Counting the bound states of the Pöschl–Teller well

In the continuum in three dimensions, H = −∇² + V(r) (ħ = 1, mass ½), with V(r) = −80 sech²(r). For E = 0, −15 and −30, limit the number N(ℓ) of levels below E with angular momentum ℓ, and the total Σ(2ℓ + 1)N(ℓ).

Limits and their constants are rounded outwards to the digits shown (lower ones down, upper ones up), before being turned into whole counts. The tables' limits and the percentages come from the printed numbers.

In t = ln r, N(ℓ) counts the levels of −d²/dt² − q below −λ², where λ = ℓ + ½ and q = r²(E − V). At E = 0, q = 80r² sech²(r), which peaks at r ≈ 1.2. As q ≤ 35.14 ≤ 6.5², only ℓ ≤ 5 can count (Hardy). Each nodal interval needs its own share of ∫q₊^p dt, where q₊ = max(q, 0) (Bargmann for p = 1, otherwise Glaser–Martin–Grosse–Thirring):
∫q₊ dt ≈ 55.452, times 1/2, gives N ≤ 27.73/λ
∫q₊² dt ≈ 1333.7, times 3/16, gives N ≤ 250.1/λ³
∫q₊⁴ dt ≈ 1145200, times 945/8192, gives N ≤ 132200/λ⁷
∫√q₊ dt ≈ 14.050, times 2/π, gives N ≤ 8.95, as V is monotonic (Calogero–Cohn)
Solvable wells in t, with y ∝ r^b, give both limits. Morse's c + A(2y − y²) has ⌈(√A − √(λ² − c))/|b| − ½⌉ levels. Pöschl and Teller's c + Ay/(1 + y)² has ⌈(√(A + b²/4) − 2√(λ² − c))/b − ½⌉ levels. A negative count means none. Interval arithmetic proves:
(a) Aimed at ℓ = 4, y = √(r/1.2) allows q ≥ −135.7 + 170(2y − y²), so N ≥ ⌈25.576 − 2√(λ² + 135.7)⌉.
(b) Aimed at ℓ = 0, y = (r/0.99)^(5/2) allows q ≥ −2.01 + 128y/(1 + y)², so N ≥ ⌈4.053 − 4√(λ² + 2.01)/5⌉.
(c) Aimed at ℓ = 4, y = (r/1.2)^(5/2) allows q ≤ 5.24 + 120y/(1 + y)², so N ≤ ⌈3.911 − 4√(λ² − 5.24)/5⌉ for λ² > 5.24.
(d) Aimed at ℓ = 0, y = (r/0.99)^(5/2) allows q ≤ 0.23 + 180y/(1 + y)², so N ≤ ⌈4.890 − 4√(λ² − 0.23)/5⌉.
The table has the three integral limits that depend on λ, which are to be rounded down, and the lettered ones, which are to be rounded up. Then come the range that all the limits prove, Calogero and Cohn's included, and the true N from a validated node count.
ℓ | p=1 | p=2 | p=4 | (a) | (b) | (c) | (d) | proved | N
0 | 55.5 | 2010 | 17000000 | 2.25 | 2.85 | none | 4.78 | 3–5 | 4
1 | 18.5 | 74.2 | 7740 | 2.08 | 2.40 | none | 3.76 | 3–4 | 4
2 | 11.1 | 16.1 | 217 | 1.74 | 1.75 | 3.11 | 2.93 | 2–3 | 3
3 | 7.93 | 5.84 | 20.6 | 1.24 | 1.03 | 1.80 | 2.12 | 2 | 2
4 | 6.17 | 2.75 | 3.54 | 0.60 | 0.27 | 0.82 | 1.32 | 1 | 1
5 | 5.05 | 1.51 | 0.87 | −0.19 | −0.50 | −0.08 | 0.51 | 0 | 0
The total, 54, is bracketed by 3 + 9 + 10 + 14 + 9 = 45 and 5 + 12 + 15 + 14 + 9 = 55. For ℓ ≤ 5, Bargmann alone allows 322, and all the integrals 125. Numerically, as λ rises from ½, N drops at λ ≈ 1.5250, 2.8533, 4.1225 and 5.3503. These have Σλ ≈ 13.8511 and Σλ³ ≈ 249.994, which are 50% and 99.96% of their Lieb–Thirring limits, 27.73 and 250.1.

At E = −15, q = 80r² sech²(r) − 15r², which peaks at r ≈ 0.88 and vanishes at 1.48. As q ≤ 19.43 ≤ 4.5², only ℓ ≤ 3 can count. The integrals are about 23.316, 311.80, 82333 and 7.9660, so N ≤ 11.66/λ, 58.47/λ³, 9498/λ⁷ and 5.08.
(a) Aimed at ℓ = 2, y = (r/0.88)^(5/4) allows q ≥ −7.36 + 26(2y − y²), so N ≥ ⌈3.579 − 4√(λ² + 7.36)/5⌉.
(b) Aimed at ℓ = 0, y = (r/0.93)^(3/2) allows q ≥ −0.95 + 18(2y − y²), so N ≥ ⌈2.328 − 2√(λ² + 0.95)/3⌉.
(c) Aimed at ℓ = 2, y = (r/0.78)⁴ allows q ≤ 3.87 + 80y/(1 + y)², so N ≤ ⌈1.792 − √(λ² − 3.87)/2⌉ for λ² > 3.87.
(d) Aimed at ℓ = 0, y = (r/0.75)^(5/2) allows q ≤ 0.12 + 84y/(1 + y)², so N ≤ ⌈3.200 − 4√(λ² − 0.12)/5⌉.
ℓ | p=1 | p=2 | p=4 | (a) | (b) | (c) | (d) | proved | N
0 | 23.4 | 468 | 1220000 | 1.37 | 1.59 | none | 2.92 | 2–3 | 2
1 | 7.78 | 17.4 | 556 | 1.09 | 1.13 | none | 2.04 | 2–3 | 2
2 | 4.67 | 3.75 | 15.6 | 0.62 | 0.53 | 1.03 | 1.22 | 1–2 | 1
3 | 3.34 | 1.37 | 1.48 | 0.03 | −0.10 | 0.35 | 0.42 | 1 | 1
The total, 20, is bracketed by 2 + 6 + 5 + 7 = 20 and 3 + 9 + 10 + 7 = 29.

At E = −30, q = 80r² sech²(r) − 30r², which peaks at r ≈ 0.69 and vanishes at 1.07. As q ≤ 10.19 ≤ 3.5², only ℓ ≤ 2 can count. The integrals are about 11.358, 78.712, 5674.8 and 5.4460, so N ≤ 5.679/λ, 14.76/λ³, 654.7/λ⁷ and 3.47.
(a) Aimed at ℓ = 0, y = (r/0.69)² allows q ≥ 10(2y − y²), so N ≥ ⌈1.081 − λ/2⌉.
(b) Aimed at ℓ = 2, y = (r/0.65)⁴ allows q ≤ 2.77 + 31.6y/(1 + y)², so N ≤ ⌈0.992 − √(λ² − 2.77)/2⌉ for λ² > 2.77.
(c) Aimed at ℓ = 0, y = (r/0.54)³ allows q ≤ 0.17 + 52y/(1 + y)², so N ≤ ⌈1.956 − 2√(λ² − 0.17)/3⌉.
ℓ | p=1 | p=2 | p=4 | (a) | (b) | (c) | proved | N
0 | 11.4 | 119 | 83900 | 0.83 | none | 1.77 | 1–2 | 1
1 | 3.79 | 4.38 | 38.4 | 0.33 | none | 0.995 | 1 | 1
2 | 2.28 | 0.95 | 1.08 | −0.17 | 0.06 | 0.32 | 0 | 0
The total, 4, is bracketed by 1 + 3 = 4 and 2 + 3 = 5.